Particular solutions in a convex hexagon

The vertices are A(0, 0), B(5, 0), C(5, 2), D(4, 3), E(1, 3) and F(0, 1), anticlockwise. Enclose the lowest eigenvalues of the continuum −∇² with hard walls.

Bounds are rounded outwards (lower ones down, upper ones up), and the relative error ε is rounded up.

In polar coordinates about a corner, with θ = 0 on the next side and continuous across the polygon, write [ν] = J_ν(1.26r) sin νθ. If ν is a multiple of 180°/angle, this vanishes on both adjacent sides. The sum u of the terms below solves −∇²u = 1.26²u exactly, and is fitted to be small on the walls. Every fit starts from an accurate finite-element estimate of the level.

corner | angle | terms | r, θ at (2.5, 1.5) | value there
A | 90° | −3.18[2] − 0.77[4] | 2.915, 31.0° | −1.363
B | 90° | 1.03[2] − 3.68[4] | 2.915, 59.0° | 1.100
C | 135° | 1.88[4/3] − 1.49[8/3] + 2.6[4] | 2.550, 56.3° | 0.107
D | 135° | 1.29[4/3] − 0.63[8/3] + 1.62[4] | 2.121, 45.0° | 0.395
E | 116.57° | 2.04[1.544] + 3.17[3.088] + 1.87[4.633] | 2.121, 71.6° | 0.470
F | 153.43° | 0.46[1.173] − 0.41[2.346] + 0.43[3.519] | 2.550, 101.3° | 0.287

side | u at its midpoint, corner by corner | proved bound on its size along the side
AB | 0.2961 − 0.5147 + 0.2573 − 0.0459 = −0.0072 | 0.0098
BC | 0.2111 + 0.5970 − 0.5856 − 0.2176 = 0.0049 | 0.0091
CD | 0.6360 − 0.2307 − 0.2826 − 0.1200 = 0.0027 | 0.0084
DE | −0.1264 − 0.4296 + 0.2466 + 0.3074 = −0.0020 | 0.0051
EF | −0.6329 + 0.9909 − 0.6608 + 0.3058 = 0.0030 | 0.0048
FA | 0.3790 − 1.0079 + 0.1709 + 0.4644 = 0.0064 | 0.0077

On the disc of radius 1.5 about (2.5, 1.5), the angular mean of u is 0.996 J₀(1.26r), whose square integrates to 0.996²π×1.5²(J₀² + J₁²), with J₀ = 0.288 and J₁ = 0.581 at the rim. So ‖u‖ ≥ 1.71. Then ε = (wall maximum)√area/‖u‖ ≤ 0.0098√13.5/1.71 ≤ 0.022, and Moler–Payne puts a level between 1.26²/(1 ± ε), in [1.553, 1.624]. It is λ₁, since finite elements prove λ₂ ≥ 2.98. Longer sums, with the wavenumber refitted, give:

terms | relative error ε | lower | upper | time
24 | 0.00084 | 1.5846 | 1.5873 | 0.2 s
32 | 9.7×10⁻⁵ | 1.58577 | 1.58609 | 0.3 s
40 | 1.8×10⁻⁵ | 1.585904 | 1.585962 | 0.3 s
48 | 2.6×10⁻⁶ | 1.5859292 | 1.5859376 | 0.5 s

With one corner left out and all 40 terms placed at the others, ε is 0.013 without D (ν = 4/3), 0.011 without C (ν = 4/3), 0.0069 without F (ν = 1.173), 0.0065 without E (ν = 1.544), 1.8×10⁻⁵ without A (ν = 2) and 1.3×10⁻⁵ without B (ν = 2).

Higher levels are enclosed in the same way, and numbered by finite-element bounds on their neighbours.

level | the one before ≤ | the next ≥ | ε, 48 terms | enclosure
2 | 1.59 | 4.76 | 1.0×10⁻⁵ | 3.007750 to 3.007811
3 | 3.01 | 5.31 | 8.9×10⁻⁶ | 4.814909 to 4.814996
4 | 4.82 | 6.35 | 1.8×10⁻⁵ | 5.38110 to 5.38130